Two-orbital bosons with pair exchange on the square lattice at filling 2

Each site of the infinite square lattice holds any number of bosons a and b, with n = n_a + n_b. A site has 4 neighbours.
H = −Σ_⟨ij⟩ K_ij + Σ u_i, with K_ij = a_i†a_j + b_i†b_j + h.c. and u = (75/2)n(n − 1) − (15/2)(a†² + b†²)(a² + b²).
Bound e, the lowest energy per site at mean density ⟨n⟩ = 2.

Bounds and percentage ranges are rounded outwards (lower ends down, upper ends up). Gaps and other percentages come from the printed numbers.

Anderson's bound writes H as a sum of overlapping cluster Hamiltonians h, each at least its lowest level. A chemical potential handles the density: replacing u by v = u − 50n shifts e by −100. Each h conserves N = Σ n, so small N can be diagonalized (levels at or near the minimum are rounded down, to certified floors). For the tail of large N, h is bounded by a sum of one-site floors, since ±K_ij ≤ n_i + n_j, and (a†² + b†²)(a² + b²) ≤ n² gives u ≥ −(75/2)n + 30n².
A bond has h = −K₁₂ + ¼(v₁ + v₂). For N = 0…4 the lowest levels are 0, −13.5, −25.345, −27.557, −27.9245. For whole n the floor is 7.5n² − 22.875n ≥ 10n − 35.75 on each end, so h ≥ 10N − 71.5, which is at least −21.5 from N = 5 on. So e ≥ 100 + 2 × (−27.9245) ≥ 44.151.

Trial states bound e from above. The best Gutzwiller product of one-site states that was found has n = 2. On-site energy 45 and hopping 0 give, allowing 0.001 for rounding errors, e ≤ 45.001. Products of clusters of 2 sites, holding 1/4 of the bonds, give 44.947. Those of 3 sites, holding 1/3 of the bonds, give 44.929. A pair gas starts from n = 2 everywhere, each site in its lowest state, with energy 45. Exciting a bond to the normalized first-order correction to its two sites costs Δ = 75, with matrix element τ = 2√2. Let ψ be the square root of a distribution that excites disjoint bonds with weight y² each, y = 0.037. As ψ ≥ 0 and no off-diagonal element of H is positive, other hops can be dropped, and a bond that is excited with probability w adds at most w(Δ − 2τ/y). The monomer–dimer recursion gives w ≥ 0.001356. With 2 bonds per site that adds at most −0.211, so e ≤ 44.789.

In the table, a cluster's bonds first have equal weights within a class, each with its share of its ends. Then each u, n and bond gets its own weight. The chemical potential is optimized for every entry. Sectors up to the listed N are certified one by one, on symmetric states, which hold the lowest level by Perron–Frobenius. A star is all the bonds at one site. Gaps from the reweighted bounds to 44.789 are relative to T = 0.415, the size of the retained hopping energy in the pair gas.
clusters | sites | N ≤ | states in the largest sector | e ≥ (equal) | e ≥ (reweighted) | gap | seconds
bonds | 2 | 18 | 670 | 44.151 | 44.151 | 154% | 0.2
pairs of adjacent bonds | 3 | 9 | 1036 | 44.428 | 44.538 | 60% | 0.4
4-rings | 4 | 12 | 6856 | 44.569 | 44.569 | 53% | 0.7
stars | 5 | 18 | 237935 | 44.654 | 44.757 | 7.7% | 240

Once averaged over the lattice's symmetries, a state has the same ⟨n⟩, ⟨u⟩ and ⟨K⟩ throughout each class, and reweighting exploits that. The optimum of the equally weighted stars has these uncertified averages:
part | averages | its best share of the class's u or K
α: 1 site of degree 4 | ⟨n⟩ = 2.00, ⟨u⟩ = 45.54 | 0.92
β: 4 sites of degree 1 | ⟨n⟩ = 2.00, ⟨u⟩ = 45.15 | 0.08
4 bonds α–β | ⟨K⟩ = 0.35 | 1.00
After reweighting, ⟨u⟩ = 45.27 on sites and ⟨K⟩ = 0.26 on bonds. Leaving the weights of n or of u unoptimized gives 44.682 or 44.654. With all weights free, also making equivalent sites agree on every P(n) up to n = 5 adds nothing visible. At the reweighted optimum (44.757) the 5-site cluster has N = 10. Thus 44.757 ≤ e ≤ 44.789, and the Gutzwiller bound is too high by 51% to 59% of T.

With the hopping scaled by s, using reweighted 4-rings (the Gutzwiller bound stays at 45.001):
s | e ≥
1/4 | 44.973
1/2 | 44.893
3/4 | 44.758
5/4 | 44.323
3/2 | 44.020
2 | 43.232
As e is concave in s, the true hopping energy at s = 1 is at least (44.02 − 44.789)/0.5 = −1.538 and at most (44.789 − 44.973)/0.75 < −0.245.